Closed-form bounds for a C₂₂H₁₆ hydrocarbon with four hexagons in the Hubbard model

The molecule is C₂₂H₁₆, with the SMILES C=CC1=CC(=CC2=CC=CC=C2)C2=C3C(=CC=C2)C=CC=C13. Its 22 carbons, numbered in that order, have one π orbital each, and the 25 bonds are 1–2–…–12, 13–14–15–16–17–18, 19–20–21–22, 3–22, 5–13, 7–12, 13–18, 14–22 and 15–19. The Hamiltonian is H = −t Σ hᵢⱼ + U Σ nᵢ↑nᵢ↓, where hᵢⱼ = Σσ (c†ᵢσ cⱼσ + h.c.) hops along a bond. Here t = 1 and U = 2, so energies are in units of t.

We bracket E₀, the lowest energy of this finite lattice model with 22 π electrons, from the bond graph and its spectrum. Working figures are rounded, while bounds come from interval arithmetic.

Bounds are rounded outwards (lower ones down, upper ones up), and working figures to the nearest. Gaps and percentages come from the printed bounds, and a percentage after “at least” is rounded down.

The graph is bipartite, with the 11 atoms 1, 3, 5, 7, 9, 11, 14, 16, 18, 19 and 21 on one sublattice and 11 on the other, so by Lieb's theorem the ground state has spin 0. Its adjacency matrix A has no zero eigenvalues, and the eigenvalues are ±x, where y = x² solves y¹¹ − 25y¹⁰ + 265y⁹ − … − 36 = 0. So x = 2.5192, 2.1502, 1.9011, 1.8047, 1.4142, 1.2387, 1 (three times), 0.7513 and 0.2453. Dropping the repulsion gives E₀ ≥ −2Σx ≥ −30.050.

Langer and Mattis's bound splits H − 11 by spin, into two copies of Tσ + 0.5Σsᵢ(nᵢσ − ½), where Tσ is one spin's hopping and sᵢ = 2nᵢ,−σ − 1 = ±1 is conserved. With s the diagonal matrix of those signs, each is at least −½tr√(A² + 0.25 − 0.5(As + sA)). Changing sign on one sublattice reverses only the last term, so by concavity it can be dropped:
E₀ ≥ 11 − tr√(A² + 0.25) ≈ 11 − 2(2.5683 + 2.2076 + 1.9658 + 1.8727 + 1.5000 + 1.3358 + 3×1.1180 + 0.9025 + 0.5569) = −21.5272, and the certified bound is E₀ ≥ −21.528.

Counting closed walks avoids the eigenvalues. From tr A² = 50, Jensen's inequality gives E₀ ≥ 11 − 22√(25/11 + 0.25) ≥ −23.943. The graph has 25 bonds, 35 two-bond paths, 50 three-bond paths, seven three-armed stars and four 6-cycles, so tr A⁴ = 2×25 + 4×35 = 190 and tr A⁶ = 2×25 + 12×35 + 6×50 + 12×7 + 12×4 = 902. The Gauss rule with these moments of y = x² has nodes at the roots of 70y² − 431y + 375, 1.0487 and 5.1085, with weights 15.3669 and 6.6331. It can only overestimate √(y + 0.25), whose fourth derivative is negative, so E₀ ≥ −21.867, which recovers 86% of the 2.415 that Jensen lost.

For upper bounds, let the two spins fill the negative levels of −A with opposite staggered potentials ±Δ. At Δ = 0.2, with ω = √(x² + Δ²), each eigenvalue ±x contributes −x²/ω to the hopping energy and Δ/ω to the total staggered moment.

x | eigenvalues | ω | x²/ω | Δ/ω
2.5192 | 2 | 2.5271 | 2.5113 | 0.0791
2.1502 | 2 | 2.1595 | 2.1409 | 0.0926
1.9011 | 2 | 1.9116 | 1.8907 | 0.1046
1.8047 | 2 | 1.8157 | 1.7938 | 0.1102
1.4142 | 2 | 1.4283 | 1.4002 | 0.1400
1.2387 | 2 | 1.2547 | 1.2229 | 0.1594
1.0000 | 6 | 1.0198 | 0.9806 | 0.1961
0.7513 | 2 | 0.7775 | 0.7260 | 0.2572
0.2453 | 2 | 0.3165 | 0.1901 | 0.6319

The hopping energy is −29.6354, and the moment per atom is m = 0.19666. Each atom's double occupancy is (1 − mᵢ²)/4, and uneven moments only lower the total, so this spin-density wave's repulsion is at most 11(1 − m²) ≈ 10.5746, and E₀ ≤ −19.060. A self-consistent unrestricted determinant reaches −19.104, with |n↑ − n↓| = 0.45 (1), 0.44 (6), 0.32 (4), 0.29 (2), 0.25 (3), 0.24 (19), 0.23 (16, 21), 0.22 (18), 0.21 (5), 0.19 (8, 12), 0.17 (10), 0.16 (20), 0.15 (13, 17, 22), 0.13 (9, 11), 0.12 (7), 0.11 (15) and 0.10 (14) on the atoms in brackets.

The free determinant Φ can also be mixed with Σ(nᵢ↑ − ½)(nᵢ↓ − ½)Φ. Φ's bond orders pᵢⱼ = (sign A)ᵢⱼ are 0.892 (1–2), 0.433 (2–3), 0.709 (3–4), 0.433 (3–22), 0.514 (4–5), 0.675 (5–6), 0.415 (5–13), 0.477 (6–7), 0.583 (7–8), 0.687 (8–9), 0.652 (9–10), 0.533 (13–14), 0.638 (13–18), 0.526 (14–15), 0.526 (14–22), 0.553 (15–16), 0.552 (15–19), 0.704 (16–17), 0.632 (17–18), 0.703 (19–20), 0.634 (20–21) and 0.631 (21–22) up to symmetry. Before rounding, they have Σp⁴ = 4.005 over all pairs and Σp³ = 5.946 over bonds. By Wick's theorem the new state has norm² v = (22 + 2×4.005)/16 = 1.876, and lies (30.049 + 2×5.946)/(4v) = 5.589 above Φ. This two-state mixture has about −19.049 + 2.7945 − √(2.7945² + 4v), and gives E₀ ≤ −20.167.

With the two-state mixture, −21.528 ≤ E₀ ≤ −20.167, a gap of 6.7% of that state's binding energy from separate atoms. A matrix-product state of bond dimension 200 reaches −20.516, so at least 25% of that gap is on the upper side. Redoing the closed-form constructions at other U, with Δ retuned (to 0, the free determinant, for U ≤ 1), gives:

U | E₀ ≥ | ≤ spin-density wave | ≤ two-state mixture | gap to the best of these
0.5 | −27.481 | −27.299 | −27.382 | 0.36%
1 | −25.240 | −24.549 | −24.866 | 1.5%
4 | −16.281 | −11.494 | −11.404 | 42%
8 | −10.537 | −6.107 | 5.439 | 73%
16 | −5.925 | −3.106 | 38.656 | 91%